Ground-state bootstrap of a double well coupled to two harmonic modes

On the whole of ℝ³, with ħ = 1, H = ½(p_x² + p_y² + p_z²) + V and
  V = 0.5(x² − 1)² + 0.25y² + 0.5x²y² + 3(z − x²/2)².
Bound the ground energy E₀ on both sides.

Bounds, including derived ones, are rounded outwards (lower ones down, upper ones up). Widths and growth factors come from the printed numbers, and keep two significant digits.

Expanded, V = 1.25x⁴ + 0.5x²y² − 3x²z − x² + 0.25y² + 3z² + 0.5. The ground state is invariant under y → −y and x → −x. The partial derivatives of V are
  V_x = 5x³ + xy² − 6xz − 2x
  V_y = x²y + 0.5y
  V_z = −3x² + 6z
Stationarity, ⟨[H, O]⟩ = 0, gives
  O = xp_x: ⟨p_x²⟩ = 5⟨x⁴⟩ + ⟨x²y²⟩ − 6⟨x²z⟩ − 2⟨x²⟩
  O = yp_y: ⟨p_y²⟩ = ⟨x²y²⟩ + 0.5⟨y²⟩
  O = zp_z: ⟨p_z²⟩ = −3⟨x²z⟩ + 6⟨z²⟩
  O = p_z: −3⟨x²⟩ + 6⟨z⟩ = 0
So E₀ = ⟨ε⟩, with ε = 3.75x⁴ + 1.5x²y² − 7.5x²z − 2x² + 0.5y² + 6z² + 0.5.

Every state has ⟨O†O⟩ ≥ 0, and the ground state also has ⟨O†[H, O]⟩ ≥ 0, as O cannot lower its energy. For O = ∂_x + W, with a polynomial W, these are ⟨P⟩ ≥ 0 and ⟨N⟩ ≥ 0, where
  P = xV_x + W² − W_x, N = ½V_xx − 2WV_x + 0.5|∇W|², and likewise in the other variables.

From below:
  O = ∂_x + 0.5x: P₁ = 5x⁴ + x²y² − 6x²z − 1.75x² − 0.5
  O = ∂_y + 0.7y: P₂ = x²y² + 0.99y² − 0.7
  O = ∂_z + 2.4z − 1.2x²: P₃ = 1.44x⁴ − 8.76x²z + 11.76z² − 2.4
  ε − 0.5P₁ − 0.5P₂ − 0.5P₃ = 0.53x⁴ + 0.5x²y² − 0.12x²z − 1.125x² + 0.005y² + 0.12z² + 2.3
This equals 1.64 + 0.005y² + 0.5x²y² + vᵀGv, where the positive pivots of G's Gaussian elimination show that it is a sum of squares:
  v = (z, x², 1), G = [0.12, −0.06, 0; −0.06, 0.53, −0.5625; 0, −0.5625, 0.66], pivots ≈ 0.12, 0.50, 0.027
Hence E₀ ≥ 1.64.

From above:
  O = ∂_x + 4.5x: N₄ = −45x⁴ − 9x²y² + 54x²z + 25.5x² + 0.5y² − 3z + 9.125
  O = ∂_y + 1.5y: N₅ = −3x²y² + 0.5x² − 1.5y² + 1.375
  O = ∂_z + 2.4z + 0.1x²: N₆ = 0.6x⁴ + 13.2x²z + 0.02x² − 28.8z² + 5.88
  −ε − 0.089N₄ − 0.37N₅ − 0.21N₆ − 0.04V_z = 0.129x⁴ + 0.411x²y² − 0.078x²z − 0.3387x² + 0.0105y² + 0.048z² + 0.027z − 3.055675
This equals −3.35 + 0.0105y² + 0.411x²y² + vᵀGv:
  v = (z, x², 1), G = [0.048, −0.039, 0.0135; −0.039, 0.129, −0.16935; 0.0135, −0.16935, 0.294325], pivots ≈ 0.048, 0.097, 0.033
Hence E₀ ≤ 3.35.

Give weight 1 to x and y and weight 2 to z and each momentum. Both conditions, for all O up to a total weight, and stationarity, for products of two such O, form a semidefinite program in the moments. Its least and greatest ⟨H⟩ bound E₀, and its duals are checked exactly. The width between the bounds is relative to the zero-point energy, E₀ − min V ≈ 2.43.

constraints | free moments | lower | upper | width | seconds
⟨V⟩ with position moments only | 9 | 0 | none | — | 0.08
weight 2, without ⟨O†[H, O]⟩ ≥ 0 | 8 | 1.69 | none | — | 0.1
weight 2 (10 operators) | 8 | 1.69 | 3.29 | 0.66 | 0.2
weight 3 (22 operators) | 21 | 2.4209 | 2.57 | 0.061 | 0.2
weight 4 (49 operators) | 41 | 2.43006 | 2.43076 | 2.9×10⁻⁴ | 0.7
weight 5 (91 operators) | 84 | 2.4301665 | 2.4301724 | 2.4×10⁻⁶ | 4
weight 6 (168 operators) | 137 | 2.43016872 | 2.43016874 | 8.2×10⁻⁹ | 33

Trial states give E₀ ≤ 2.513 (Hartree product) and E₀ ≤ 2.43016891 (24 oscillator states a variable). The bootstrap's upper bound passes the first at weight 4.

With constraints left out at weight 4, each bound's distance from the opposite end of the best interval, [2.43016872, 2.43016874], grows by the factor in brackets:

restriction | lower | upper
momenta appear in no product | 2.411 (×180) | 3.11 (×1100)
no product of two momenta | 2.4289 (×12) | 2.4341 (×6.6)
no O above weight 2 mixes three variables | 2.43005 (×1.1) | 2.43116 (×1.7)
⟨O†O⟩ only without momenta | 1.76 (×6200) | 2.491 (×100)
⟨O†[H, O]⟩ ≥ 0 only to weight 3, stationarity kept | 2.4264 (×35) | 2.56 (×220)

The same constraints bound other means. The further columns are uncertified.

mean of | certified at weight 4 | a loose optimum at weight 2, without ⟨O†[H, O]⟩ ≥ 0 | Hartree product state
z | [0.21708, 0.21753] | 0.55 | 0.18
x² | [0.43417, 0.43506] | 1.103 | 0.37
y² | [0.53447, 0.53516] | 0.71 | 0.54
z² | [0.27604, 0.27619] | 0.51 | 0.24
x²y² | [0.20499, 0.20573] | 0 within 10⁻⁴ | 0.20
y²z² | [0.14092, 0.14114] | not fixed | 0.13
x²z² | [0.16687, 0.16728] | not fixed | 0.088
x⁴ | [0.47296, 0.47384] | 1.216 | 0.34
p_x² | [0.7363, 0.7377] | 0.23 | 0.74

The loose optimum has ⟨x⁴⟩/⟨x²⟩² = 1.00, as if |x| took a single value, while the true ratio is in [2.498, 2.514]. O = y − 0.03yz − 0.06x²y + 0.01y³ has zero mean, ⟨O[H, O]⟩ ≤ 0.4864 and ⟨O²⟩ ≥ 0.5217, so E₁ − E₀ ≤ 0.933 (diagonalization gives 0.931). The variance of x is at least 0.434, so the dipole sum rule makes its polarizability at least 4 × 0.434² ≥ 0.753.